Positive operators on three qubits: is AB + BA ≥ 0?

X, Y, Z are Pauli matrices, and a string is a product of them. Show that A and B are nonnegative, and decide whether AB + BA ≥ 0, as it would be for numbers.
  (a) A = 5 − 4X₁Z₂ + 3Z₁Z₃; B = 4 − 2Z₁Z₂ + Y₁Y₂ + X₂Z₃
  (b) A = 2 − X₁Z₂ + Z₁Z₃; B = 6 + Z₁Z₂ − 3Y₁Y₂ − 3X₂Z₃
  (c) A = 5 + 4X₁Z₂ − Z₁Z₃; B = 6 − Z₁Z₂ − 4Y₁Y₂ − 2X₂Z₃
  (d) A = 4 − X₁Z₂ − 3Z₁Z₃; B = 6 + 2Z₁Z₂ − 3Y₁Y₂ − 2X₂Z₃

Bounds are rounded outwards (lower ones down, upper ones up).

(a) A sum Σ aP of mutually anticommuting strings squares to Σ a², so it is at least −√(Σ a²). Splitting the terms into such groups,
  −4X₁Z₂ + 3Z₁Z₃ ≥ −√(16 + 9) = −5
and A ≥ 0. Likewise
  −2Z₁Z₂ + X₂Z₃ ≥ −√(4 + 1) = −√5
  Y₁Y₂ ≥ −1
and B ≥ 3 − √5 ≥ 0.76. If A and B commuted, that would settle it. But AB − BA = −16iY₁ − 14iX₁Y₂Z₃.

Anticommuting pairs drop out of the symmetric product: AB + BA = 40 − 2Z₁X₂ − 32X₁Z₂ − 12Z₂Z₃ + 24Z₁Z₃ − 20Z₁Z₂ + 10Y₁Y₂ + 10X₂Z₃. The question is whether M = AB + BA = 40 + 2H is nonnegative, where H = −Z₁X₂ − 16X₁Z₂ − 6Z₂Z₃ + 12Z₁Z₃ − 10Z₁Z₂ + 5Y₁Y₂ + 5X₂Z₃.

Take the state (unnormalized, with Z = 1 on ↑):
  4|↑↑↑⟩ − 2|↑↓↑⟩ + 3|↓↑↑⟩ + 4|↓↓↑⟩ on sites 1, 2 and 3, with ⟨X₁Z₂⟩ = 8/9, ⟨Y₁Y₂⟩ = −44/45, ⟨Z₁X₂⟩ = −8/9, ⟨Z₁Z₂⟩ = 19/45, ⟨Z₁Z₃⟩ = −1/9, ⟨X₂Z₃⟩ = 8/45, ⟨Z₂Z₃⟩ = 1/9
This gives ⟨H⟩ = 8/9 − 16·(8/9) − 6·(1/9) + 12·(−1/9) − 10·(19/45) + 5·(−44/45) + 5·(8/45) = −212/9 ≤ −23.5555. Then ⟨M⟩ = 40 + 2·(−212/9) = −64/9 ≤ −7.1111, so the inequality is false. M's least eigenvalue (uncertified) is about −7.191.

(b) Grouping the terms,
  −X₁Z₂ + Z₁Z₃ ≥ −√(1 + 1) = −√2
and A ≥ 2 − √2 ≥ 0.58. Likewise
  −3Y₁Y₂ − 3X₂Z₃ ≥ −√(9 + 9) = −3√2
  Z₁Z₂ ≥ −1
and B ≥ 5 − 3√2 ≥ 0.75. But AB − BA = 2iY₁ + 12iX₁Y₂Z₃.

Now AB + BA = 24 − 12X₁Z₂ + 2Z₂Z₃ + 12Z₁Z₃ + 4Z₁Z₂ − 12Y₁Y₂ − 12X₂Z₃. The question is whether M = AB + BA = 24 + 2H is nonnegative, where H = −6X₁Z₂ + Z₂Z₃ + 6Z₁Z₃ + 2Z₁Z₂ − 6Y₁Y₂ − 6X₂Z₃.

Take these blocks side by side:
  |↑↑⟩ − 6|↑↓⟩ − 3|↓↑⟩ + 2|↓↓⟩ on sites 1 and 2, with ⟨Z₁⟩ = 12/25, ⟨X₂⟩ = −12/25, ⟨Z₂⟩ = −3/5, ⟨X₁Z₂⟩ = 9/25, ⟨Y₁Y₂⟩ = 16/25, ⟨Z₁Z₂⟩ = −4/5
  |↓⟩ on site 3, with ⟨Z₃⟩ = −1
A term's mean is the product of its parts' means in the blocks. This gives ⟨H⟩ = −6·(9/25) + (−3/5)·(−1) + 6·(12/25)·(−1) + 2·(−4/5) − 6·(16/25) − 6·(−12/25)·(−1) = −12.76. Then ⟨M⟩ = 24 + 2·(−12.76) = −1.52, so the inequality is false. M's least eigenvalue is about −1.616.

(c) Grouping the terms,
  4X₁Z₂ − Z₁Z₃ ≥ −√(16 + 1) = −√17
and A ≥ 5 − √17 ≥ 0.87. Likewise
  −4Y₁Y₂ − 2X₂Z₃ ≥ −√(16 + 4) = −2√5
  −Z₁Z₂ ≥ −1
and B ≥ 5 − 2√5 ≥ 0.52. But AB − BA = 8iY₁ − 24iX₁Y₂Z₃.

Now AB + BA = 60 − 28Z₁X₂ + 48X₁Z₂ + 2Z₂Z₃ − 12Z₁Z₃ − 10Z₁Z₂ − 40Y₁Y₂ − 20X₂Z₃. The question is whether M = AB + BA = 60 + 2H is nonnegative, where H = −14Z₁X₂ + 24X₁Z₂ + Z₂Z₃ − 6Z₁Z₃ − 5Z₁Z₂ − 20Y₁Y₂ − 10X₂Z₃.

Take the state:
  5|↑↑↑⟩ + |↑↓↑⟩ − 2|↓↑↑⟩ − 2|↓↓↑⟩ on sites 1, 2 and 3, with ⟨X₁Z₂⟩ = −8/17, ⟨Y₁Y₂⟩ = 8/17, ⟨Z₁X₂⟩ = 1/17, ⟨Z₁Z₂⟩ = ⟨Z₂Z₃⟩ = 12/17, ⟨Z₁Z₃⟩ = ⟨X₂Z₃⟩ = 9/17
This gives ⟨H⟩ = −14·(1/17) + 24·(−8/17) + 12/17 − 6·(9/17) − 5·(12/17) − 20·(8/17) − 10·(9/17) = −558/17 ≤ −32.8235. Then ⟨M⟩ = 60 + 2·(−558/17) = −96/17 ≤ −5.6470, so the inequality is false. M's least eigenvalue is about −5.678.

(d) Grouping the terms,
  −X₁Z₂ − 3Z₁Z₃ ≥ −√(1 + 9) = −√10
and A ≥ 4 − √10 ≥ 0.83. Likewise
  −3Y₁Y₂ − 2X₂Z₃ ≥ −√(9 + 4) = −√13
  2Z₁Z₂ ≥ −2
and B ≥ 4 − √13 ≥ 0.39. But AB − BA = 4iY₁ − 14iX₁Y₂Z₃.

Now AB + BA = 48 + 18Z₁X₂ − 12X₁Z₂ − 12Z₂Z₃ − 36Z₁Z₃ + 16Z₁Z₂ − 24Y₁Y₂ − 16X₂Z₃. The question is whether M = AB + BA = 48 + 2H is nonnegative, where H = 9Z₁X₂ − 6X₁Z₂ − 6Z₂Z₃ − 18Z₁Z₃ + 8Z₁Z₂ − 12Y₁Y₂ − 8X₂Z₃.

Take these blocks side by side:
  |↑↑⟩ + 4|↑↓⟩ + 2|↓↑⟩ on sites 1 and 2, with ⟨Z₁⟩ = 13/21, ⟨X₂⟩ = ⟨Z₁X₂⟩ = 8/21, ⟨Z₂⟩ = −11/21, ⟨X₁Z₂⟩ = 4/21, ⟨Y₁Y₂⟩ = 16/21, ⟨Z₁Z₂⟩ = −19/21
  |↑⟩ on site 3, with ⟨Z₃⟩ = 1
This gives ⟨H⟩ = 9·(8/21) − 6·(4/21) − 6·(−11/21) − 18·(13/21) + 8·(−19/21) − 12·(16/21) − 8·(8/21) = −176/7 ≤ −25.1428. Then ⟨M⟩ = 48 + 2·(−176/7) = −16/7 ≤ −2.2857, so the inequality is false. M's least eigenvalue is about −2.416.